Weighted Anderson clusters for a spin-1 Heisenberg strip with two sites, one hexagon and two heptagons per cell

Each cell n ∈ ℤ has spins aₙ and bₙ of length 1 (ħ = 1), and

H = Σₙ [aₙ·bₙ₊₁ + bₙ·aₙ₊₂ + aₙ·aₙ₊₂].

Bound the ground-state energy per cell, e, by sharing each coupling among its copies in a finite cluster, equally and then optimally.

Gaps come from the printed, rounded bounds.

If the translates of K add up to H, then e is at least K's lowest level. All bounds are verified and rounded outwards. On the consecutive sites a₁, b₁, a₂, b₂, a₃, b₃ (written a₁…b₃), equal shares give

K = (1/2) (a₁·b₂ + a₂·b₃) + b₁·a₃ + a₁·a₃.

The lowest sectors of K begin at −4.7924 for total spin 0 (15 multiplets), −4.497 for 1 (36), −3.997 for 2 (40) and −3.214 for 3 (29). So e ≥ −4.793.

The lowest multiplet has ⟨a₁·b₂⟩ = −1.66 and ⟨a₂·b₃⟩ = −2.00. To first order, moving part of a positive coupling to a copy with a higher mean raises the level. Optimizing and rounding gives

K = a₁·b₂ + b₁·a₃ + a₁·a₃.

The lowest sectors of K begin at −4.646 for total spin 0, −4.646 for 1, −4.646 for 2 and −4.137 for 3. So e ≥ −4.646. These shares leave a₂ and b₃ out altogether.

Matrix-product states of bond dimension χ give e ≤ −2.669 (χ = 2), −2.965 (χ = 4), −3.132 (χ = 8), −3.206 (χ = 16), −3.305 (χ = 32) and −3.323 (χ = 48). For 6 of the 9 clusters tried, picked by their results, the table has the lower bound with equal shares, that level's total spin, and the bound with optimized shares. A gap is the distance to −3.323 as a fraction of |e| ≈ 3.323.

cluster | spins | states | equal shares | total spin | gap | optimized | gap | time
a₁…a₃ | 5 | 243 | −4.646 | 1 | 40% | −4.646 | 40% | 0.01 s
a₁…b₃ | 6 | 729 | −4.793 | 0 | 44% | −4.646 | 40% | 0.02 s
a₁…a₄ | 7 | 2187 | −4.318 | 1 | 30% | −4.254 | 28% | 0.03 s
a₁…b₄ | 8 | 6561 | −4.118 | 2 | 24% | −3.989 | 20% | 0.3 s
a₁…a₅ | 9 | 19683 | −3.826 | 2 | 15% | −3.741 | 13% | 0.5 s
b₁…b₅ | 9 | 19683 | −3.977 | 3 | 20% | −3.966 | 19% | 0.6 s

So −3.741 ≤ e ≤ −3.323. The lower bound comes from the row a₁…a₅, by a separate certificate that is not printed. On a₁…a₄ optimizing gains 0.064. With the rest kept equal, reweighting aₙ·bₙ₊₁ alone recovers 23% of the unrounded gain; bₙ·aₙ₊₂ alone, 23%; aₙ·aₙ₊₂ alone, under 0.1% (separate gains need not add up).

On a₁…a₅, the rounded shares below, listed from left to right, prove e ≥ −3.753. This cluster's −3.741 in the table above uses the shares before rounding. At the optimum, some state of the lowest level gives all copies of a term one mean. The means are uncertified.

term | copies' means at equal shares | new shares | common mean at the optimum | trial state
aₙ·bₙ₊₁ | −1.39, −1.35, −1.29 | 0.21, 0.19, 0.6 | −1.327 | −1.220
bₙ·aₙ₊₂ | −1.29, −1.35, −1.39 | 0.6, 0.19, 0.21 | −1.327 | −1.220
aₙ·aₙ₊₂ | −1.03, −1.35, −1.03 | 0.47, 0.06, 0.47 | −1.086 | −0.883

With coupling J on aₙ·aₙ₊₂, the cluster a₁…b₃ has these rounded best shares. The upper bounds use χ ≤ 16.

J | equal-share bound | shares of aₙ·bₙ₊₁ | e ≥ | e ≤
0.25 | −4.059 | 1, 0 | −4.044 | −2.798
0.5 | −4.230 | 1, 0 | −4.175 | −2.905
1.5 | −5.5 | 1, 0 | −5.281 | −3.675
2 | −6.281 | 1, 0 | −6 | −4.184